Handy–Bessis bounds for the potential 2x³ − 0.5x on x > 0

A particle is held in x > 0 by a hard wall, where ψ = 0. It has H = p² + V, with V = 2x³ − 0.5x and ħ = 2m = 1. Bound the lowest level, E₀.

Bounds, including derived ones, are rounded outwards (lower ones down, upper ones up). Unless stated otherwise, widths come from the printed numbers.

The lowest state has no node, so μₜ = ∫xᵗψ dx are the moments of a positive measure. For a test function h, (H − E)h = R with
  R = −h″ + (2x³ − 0.5x − E)h.
At E = E₀, ∫Rψ dx = −σh(0), where σ = |ψ′| at x = 0. Taking h = xᵗ gives
  2μₜ₊₃ − 0.5μₜ₊₁ − Eμₜ − t(t − 1)μₜ₋₂ + σδₜ₀ = 0
With μ₀ = 1, in terms of E, μ₁, μ₂ and μ₃,
  σ = E + 0.5μ₁ − 2μ₃
  μ₄ = 0.5Eμ₁ + 0.25μ₂
  μ₅ = 1 + 0.5Eμ₂ + 0.25μ₃
  μ₆ = (48μ₁ + 2Eμ₁ + μ₂ + 8Eμ₃)/16

Their Hankel matrix must be positive, also when weighted by x. For instance,
  μ₂μ₄ − μ₃² = 0.5Eμ₁μ₂ + 0.25μ₂² − μ₃² ≥ 0
  μ₃μ₅ − μ₄² = (16μ₃ − 4E²μ₁² − 4Eμ₁μ₂ − μ₂² + 8Eμ₂μ₃ + 4μ₃²)/16 ≥ 0
Where that fails, some h has R > 0 and is not negative at a wall, which the integral above forbids at E₀. At E = 2.6,
  h = x³ − 4x² + 4x + 0.4
  h″ = 6x − 8
  R = 2x⁶ − 8x⁵ + 7.5x⁴ + 0.2x³ + 8.4x² − 16.6x + 6.96
R is positive for x > 0, with minimum 0.13 at x ≈ 0.793. As h > 0 too, the local energy E + R/h exceeds E, and E₀ > 2.6 (Barta).
At E = 4.6,
  h = x⁵ − 6x⁴ + 11x³ − 3.4x² − 5.1x + 0.01
  h″ = 20x³ − 72x² + 66x − 6.8
  R = 2x⁸ − 12x⁷ + 21.5x⁶ − 8.4x⁵ + 11.9x⁴ − 68.88x³ + 90.19x² − 42.545x + 6.754
R is positive for x > 0, with minimum 0.043 at x ≈ 0.413. Here h(0) = 0.01, and h changes sign at x ≈ 0.00196 and 1.86. Kept only where h < 0, so that hR < 0, the test function is a trial state of energy below E, so E₀ < 4.6.
The table has the best bounds found as more moments are used, each with an exactly checked h. Diagonalization guides the search for E. The interval's width is relative to the first excitation energy, E₁ − E₀ ≈ 7.86.

moments up to | matrix size | E₀ | width | seconds
x⁴ | 3 | ≥ −0.1 | — | 0.03
x⁶ | 4 | ≥ 3.0 | — | 0.04
x⁸ | 5 | [3.2, 4.47] | 0.16 | 0.05
x¹⁰ | 6 | [4.05, 4.47] | 0.053 | 0.05
x¹² | 7 | [4.07, 4.150] | 0.010 | 0.06
x¹⁴ | 8 | [4.122, 4.137] | 0.0019 | 0.07
x¹⁶ | 9 | [4.1268, 4.1291] | 2.9×10⁻⁴ | 0.09
x²⁰ | 11 | [4.127942, 4.12802] | 9.9×10⁻⁶ | 0.1
x²⁴ | 13 | [4.12795548, 4.1279578] | 3.0×10⁻⁷ | 0.2

With moments up to x¹⁰: leaving out the matrix weighted by x changes the unrounded width by less than 3%. Any positive factor may multiply both the measure and the test function, which changes the recursion. With moments up to x¹⁰, and factors scaled to the diagonalized state's size:

factor | E₀ | width
exp(−0.7x) | [4.01, 4.27] | 0.033
exp(−2x) | [4.02, 4.22] | 0.025
exp(−4x) | [3.93, 4.22] | 0.037
exp(−0.4x²) | [4.088, 4.149] | 0.0078
exp(−x²) | [4.1266, 4.134] | 9.4×10⁻⁴
exp(−2x²) | [−56.3, 4.35] | 7.7

With the factor exp(−x²),
  R = −h″ + 4xh′ + (2x³ − 4x² − 0.5x + 2 − E)h
  2μₜ₊₃ − 4μₜ₊₂ − 0.5μₜ₊₁ + [2(2t + 1) − E]μₜ − t(t − 1)μₜ₋₂ + σδₜ₀ = 0
At E = 4.04,
  h = x⁵ − 10x⁴ + 30x³ − 3x² + 73x + 0.05
  h′ = 5x⁴ − 40x³ + 90x² − 6x + 73
  h″ = 20x³ − 120x² + 180x − 6
  R = 2x⁸ − 24x⁷ + 99.5x⁶ − 103.04x⁵ + 3.4x⁴ − 11.6x³ + 65.42x² − 36.945x + 5.898
R is positive for x > 0, with minimum 0.16 at x ≈ 0.346. Also h > 0, so E₀ > 4.04.
At E = 4.135,
  h = x⁵ − 5.48x³ − 0.3x² − 19.9x + 0.001
  h′ = 5x⁴ − 16.44x² − 0.6x − 19.9
  h″ = 20x³ − 32.88x − 0.6
  R = 2x⁸ − 4x⁷ − 11.46x⁶ + 39.185x⁵ − 35.86x⁴ + 5.6918x³ + 8.1865x² − 4.234x + 0.597865
R is positive for x > 0, with minimum 0.0073 at x ≈ 0.357. Here h(0) = 0.001, and h changes sign at x ≈ 5.03×10⁻⁵ and 2.84, so E₀ < 4.135.

moments up to | E₀ with this factor | width | seconds
x⁴ | ≥ 1.9 | — | 0.2
x⁶ | [3.86, 4.9] | 0.13 | 0.04
x⁸ | [4.06, 4.134] | 0.0094 | 0.04
x¹⁰ | [4.1266, 4.134] | 9.4×10⁻⁴ | 0.05
x¹² | [4.12766, 4.12814] | 6.1×10⁻⁵ | 0.06
x¹⁴ | [4.127922, 4.127969] | 6.0×10⁻⁶ | 0.08
x¹⁶ | [4.12795568, 4.1279581] | 3.1×10⁻⁷ | 0.09

Together, these bounds put E₀ in [4.12795568, 4.1279578]. E₀ is concave in the coefficient of x in V, with slope ⟨x⟩. The same method gives E₀ ≥ 3.9558473 at −0.7 and E₀ ≥ 4.2988696 at −0.3. The chords to E₀ ≤ 4.1279578 at −0.5 put ⟨x⟩ in [0.8545, 0.8606], and diagonalization gives 0.8575.

Let E* be the lowest level for V = 2x³ − 0.25x. With test functions exp(−x²) h,
  R = −h″ + 4xh′ + (2x³ − 4x² − 0.25x + 2 − E)h
  2μₜ₊₃ − 4μₜ₊₂ − 0.25μₜ₊₁ + [2(2t + 1) − E]μₜ − t(t − 1)μₜ₋₂ + σδₜ₀ = 0
  σ = −2 + E + 0.25μ₁ + 4μ₂ − 2μ₃
  μ₄ = −3μ₁ + 0.5Eμ₁ + 0.125μ₂ + 2μ₃
  μ₅ = 1 − 6μ₁ + Eμ₁ − 4.75μ₂ + 0.5Eμ₂ + 4.125μ₃
At E = 4,
  h = x³ − 0.2x² + 4x + 0.02
  h′ = 3x² − 0.4x + 4
  h″ = 6x − 0.4
  R = 2x⁶ − 4.4x⁵ + 8.55x⁴ − 5.91x³ − 2.28x² + 1.995x + 0.36
R is positive for x > 0, with minimum 0.043 at x ≈ 0.841. Also h > 0, so E* > 4.
At E = 4.348,
  h = x⁵ − 5.1x³ − 0.2x² − 20.2x + 0.001
  h′ = 5x⁴ − 15.3x² − 0.4x − 20.2
  h″ = 20x³ − 30.6x − 0.4
  R = 2x⁸ − 4x⁷ − 10.45x⁶ + 37.652x⁵ − 38.325x⁴ + 11.6268x³ + 3.9156x² − 2.77065x + 0.397652
R is positive for x > 0, with minimum 0.0050 at x ≈ 0.314. Here h(0) = 0.001, and h changes sign at x ≈ 4.95×10⁻⁵ and 2.79, so E* < 4.348.
Moments up to x¹⁶ put E* in [4.34141381, 4.3414160], and E* − E₀ in [0.21345601, 0.21346032].